Moment hierarchy for the spin-1/2 XY model on the triangle-decorated martini lattice, J = (1, 1, 1, 1, 1)

Spins 1/2 with Pauli matrices X, Y, Z sit on the infinite martini lattice with an extra site joined to both ends of every bond. Its 2D cell has ten sites (A1 to A3, B, C1 to C3, D1 to D3), and B(0,−1) is B shifted by (0,−1) cells. Each cell's 18 bonds form five symmetry classes:
class 1, J₁ = 1: A1–A2, A1–A3, A2–A3 (original bonds, making triangles)
class 2, J₂ = 1: A1–C1, A1–C3, A2–C1, A2–C2, A3–C2, A3–C3 (making hexagons)
class 3, J₃ = 1: A1–B(0,−1), A2–B, A3–B(−1,0) (original bonds, making three-arm stars)
class 4, J₄ = 1: A1–D3(0,−1), A2–D1, A3–D2 (making dimers)
class 5, J₅ = 1: B–D1, B–D2(1,0), B–D3 (making three-arm stars)
H = Σ J (XᵢXⱼ + YᵢYⱼ) counts each bond once. Bound the ground-state energy per site, e.

Bounds and proved ranges are rounded outwards (lower ends down, upper ends up), and a tiny safety margin can shift even round values. Gaps and percentages come from the printed numbers.

Let t₁, t₂, t₃, t₄, t₅ be the means of ⟨XX + YY⟩ over each class. Then e = 0.3 t₁ + 0.6 t₂ + 0.3 t₃ + 0.3 t₄ + 0.3 t₅. Averaged over spin rotations about z, a bond has ⟨XX⟩ = ⟨YY⟩ = t/2. Squares give a first bound. Products are symmetrized, so that anticommuting strings cancel, and a string outside H is bounded by ±1.
Call A1 site 0 and A2, A3, C1, C3, B(0,−1), D3(0,−1) sites 1 to 6, with T₁ = X₀X₁+X₀X₂+Y₀Y₁+Y₀Y₂, T₂ = X₀X₃+X₀X₄+Y₀Y₃+Y₀Y₄, T₃ = X₀X₅+Y₀Y₅ and T₄ = X₀X₆+Y₀Y₆. For V = 3.6 + 0.4 T₁ + 0.2 T₂ + T₃ + 0.8 T₄,
  0 ≤ V² = 12.96 + 2.88 T₁ + 1.44 T₂ + 7.2 T₃ + 5.76 T₄ + 0.16 T₁² + 0.16 T₁T₂ + 0.8 T₁T₃ + 0.64 T₁T₄ + 0.04 T₂² + 0.4 T₂T₃ + 0.32 T₂T₄ + T₃² + 1.6 T₃T₄ + 0.64 T₄².
On average T₁ = 2t₁, T₂ = 2t₂, T₃ = t₃, T₄ = t₄, T₁² ≤ 8 + 2t₁, T₁T₂ ≤ 4 + 2t₂, T₁T₃ ≤ 4, T₁T₄ ≤ 4, T₂² ≤ 12, T₂T₃ ≤ 4, T₂T₄ ≤ 4, T₃² ≤ 4, T₃T₄ = t₅ and T₄² ≤ 4, so 6.08 t₁ + 3.2 t₂ + 7.2 t₃ + 5.76 t₄ + 1.6 t₅ ≥ −30.56.
Call B site 0 and A2, A1(0,1), A3(1,0), D1, D3, D2(1,0) sites 1 to 6, with T₁ = X₀X₁+X₀X₂+X₀X₃+Y₀Y₁+Y₀Y₂+Y₀Y₃ and T₂ = X₀X₄+X₀X₅+X₀X₆+Y₀Y₄+Y₀Y₅+Y₀Y₆. For V = 8.2 + T₁ + T₂,
  0 ≤ V² = 67.24 + 16.4 T₁ + 16.4 T₂ + T₁² + 2T₁T₂ + T₂².
On average T₁ = 3t₃, T₂ = 3t₅, T₁² ≤ 24, T₁T₂ ≤ 12 + 3t₄ and T₂² ≤ 24, so 49.2 t₃ + 6t₄ + 49.2 t₅ ≥ −139.24.
Call C1 site 0 and A1, A2 sites 1 to 2, with T₁ = X₀X₁+X₀X₂+Y₀Y₁+Y₀Y₂. For V = 2.4 + T₁,
  0 ≤ V² = 5.76 + 4.8 T₁ + T₁².
On average T₁ = 2t₂ and T₁² ≤ 8 + 2t₁, so 2t₁ + 9.6 t₂ ≥ −13.76.
Call D1 site 0 and A2, B sites 1 to 2, with T₁ = X₀X₁+Y₀Y₁ and T₂ = X₀X₂+Y₀Y₂. For V = 2.1 + 0.8 T₁ + T₂,
  0 ≤ V² = 4.41 + 3.36 T₁ + 4.2 T₂ + 0.64 T₁² + 1.6 T₁T₂ + T₂².
On average T₁ = t₄, T₂ = t₅, T₁² ≤ 4, T₁T₂ = t₃ and T₂² ≤ 4, so 1.6 t₃ + 3.36 t₄ + 4.2 t₅ ≥ −10.97.
Multiplying by 0.02252, 0.001225, 0.05499 and 0.0485 and adding gives e ≥ −2.14749 + R, with the remainder R = 0.0531 t₁ + 0.00004 t₂ − 0.00002 t₃ − 0.00003 t₄ − 0.000002 t₅ (rounded away from zero). Since t₁ ≥ −2, t₂ ≥ −2, t₃ ≤ 2, t₄ ≤ 2 and t₅ ≤ 2, R ≥ −0.10639. So e ≥ −2.2539.

Any state bounds e from above. These repeat a unit along the given cell vectors, perhaps with commuting or disjoint gates on top, so that interval arithmetic can evaluate them on the infinite lattice.
optimized unit | repeated by | e ≤
ten unentangled spins | (1,0) (0,1) | −0.85 + 10⁻⁶
ten spins with 18 commuting gates exp(−iθSᶻSᶻ), one a bond, in local axes | (1,0) (0,1) | −1.0479
two 10-site clusters | (1,0) (1,−2) | −1.0615
two 10-site clusters joined by four 4-site gates | (1,0) (1,−2) | −1.0841

The matrix ⟨P†Q⟩ over any list of operators is positive semidefinite in every state. A ground state averaged over symmetries keeps its energy, so entries can be equated under translations and 6 point operations, and many vanish or coincide by spin symmetries and time reversal. Optimizing over the remaining entries, or moments, is a semidefinite program, whose dual certificate is verified in interval arithmetic. Lists are centred on A1, B, C1 and D1, with 1 included, and reach is the sum of an operator's sites' distances from the centre, in bonds. For example, with A1, A2, C1, B(0,−1) as sites 0 to 3, the matrix's real part includes
P \ Q | X₀ | X₁ | X₂ | iZ₀Y₂ | iZ₀Y₃
X₀ | 1 | (1/2)t₁ | (1/2)t₂ | (1/2)t₂ | (1/2)t₃
X₁ | (1/2)t₁ | 1 | (1/2)t₂ | 0 | 0
X₂ | (1/2)t₂ | (1/2)t₂ | 1 | −⟨Z₀Z₂⟩ | 0
iZ₀Y₂ | (1/2)t₂ | 0 | −⟨Z₀Z₂⟩ | 1 | ⟨Y₂Y₃⟩
iZ₀Y₃ | (1/2)t₃ | 0 | 0 | ⟨Y₂Y₃⟩ | 1

rung | operators added (how many at each centre) | moments | e ≥ | relative gap to −1.0841 | uncertified t₁, t₂, t₃, t₄, t₅ | seconds
1 | X, Y, Z to reach 1 (21+21+9+9); H's own bond strings to reach 1 (12+12+4+4) | 28 | −1.4193 | 31% | −0.57, −0.90, −0.55, −0.91, −0.91 | <0.1
2 | X, Y, Z to reach 2 (48+57+30+33); H's own bond strings to reach 2 (20+18+6+6) | 122 | −1.2001 | 11% | −0.39, −0.81, −0.59, −0.76, −0.64 | <0.1
3 | other Pauli strings on bonds to reach 2 (70+63+21+21) | 232 | −1.2001 | 11% | −0.22, −0.89, −0.30, −0.86, −0.84 | 0.1
4 | products of spins two steps apart to reach 2 (180+216+63+72) | 1198 | −1.1643 | 7.4% | −0.15, −0.90, −0.17, −0.88, −0.89 | 1
5 | three-spin products to reach 2 (405+405+27+27) | 1198 | −1.1353 | 4.7% | −0.06, −0.91, −0.03, −0.94, −0.93 | 1
6 | H's own bond strings to reach 5 (80+96+50+60); other Pauli strings on bonds to reach 4 (168+210+105+112); three-spin products to reach 3 (729+729+243+243) | 4461 | −1.1246 | 3.7% | 0.01, −0.93, −0.04, −0.93, −0.92 | 38
Three-spin products live on connected triples.

Starting from rung 5's −1.1353, each group of operators is either dropped or extended by one shell, and the extensions' gains were used to choose rung 6:
operators | e ≥ if dropped | next reach (how many) | moments | e ≥ if extended
X, Y, Z | −1.1353 | 3 (96+102+60+72) | 2874 | −1.1351
H's own bond strings | −1.1353 | 3 (40+42+22+22) | 1455 | −1.1340
other Pauli strings on bonds | −1.1370 | 3 (140+147+77+77) | 1916 | −1.1283
products of spins two steps apart | −1.1386 | 3 (306+324+117+144) | 2527 | −1.1302
three-spin products | −1.1643 | 3 (729+729+243+243) | 2825 | −1.1259
Dropping three-spin products costs most, 0.029 or 57% of that rung's gap. Of the extensions that were run, that of three-spin products gains most, 0.0094 or 18% of that rung's gap. Adding products of spins two steps apart gained 0.0358 at first, but only 0.0033 of that is lost by dropping them now.

Rung 6 raises the −2.2539 worked out above to −1.1246, with a separate certificate that isn't printed. So −1.1246 ≤ e ≤ −1.0841, which is 0.2341 to 0.2746 below the unentangled state's −0.85. Diagonalizing 10 sites with periods (1,0) (0,1) gives an uncertified −1.1023. Minimizing and maximizing a mean under rung 5 and e ≤ −1.0841 bounds it too.
symmetry-averaged mean | rung 6, uncertified | best trial state | proved range
t₁ | 0.007 | 0.167 | −0.664 to 0.677
t₂ | −0.934 | −0.989 | −1.262 to −0.532
t₃ | −0.038 | 0.151 | not run
t₄ | −0.929 | −1.002 | not run
t₅ | −0.920 | −0.953 | −1.265 to −0.106
XX on A1–C2 (2 steps) | −0.039 | not run | −0.405 to 0.602
XX on A1–A2(0,−1) (2 steps) | 0.124 | not run | −0.323 to 0.554
XX on A1–C2(0,−1) (3 steps) | −0.153 | not run | −0.839 to 0.825
XX on A1–A2(−1,0) (3 steps) | 0.010 | not run | not run
XX on A1–A1(1,0) (4 steps) | 0.057 | not run | not run

At other values of J₂, rung 5 and a state with commuting gates, its repeating unit and angles chosen afresh for each row, give these bounds, beside some of the rung's uncertified means:
J₂ | e ≥ | e ≤ | relative gap | t₂ | XX on A1–C2
0.25 | −0.8445 | −0.7598 | 11% | −0.53 | 0.34
0.5 | −0.9301 | −0.8133 | 14% | −0.60 | 0.40
0.75 | −1.0225 | −0.8927 | 15% | −0.64 | 0.37
1.25 | −1.2908 | −1.2106 | 6.6% | −1.13 | −0.20
1.5 | −1.4672 | −1.3786 | 6.4% | −1.21 | −0.28
2 | −1.8416 | −1.7244 | 6.8% | −1.27 | −0.34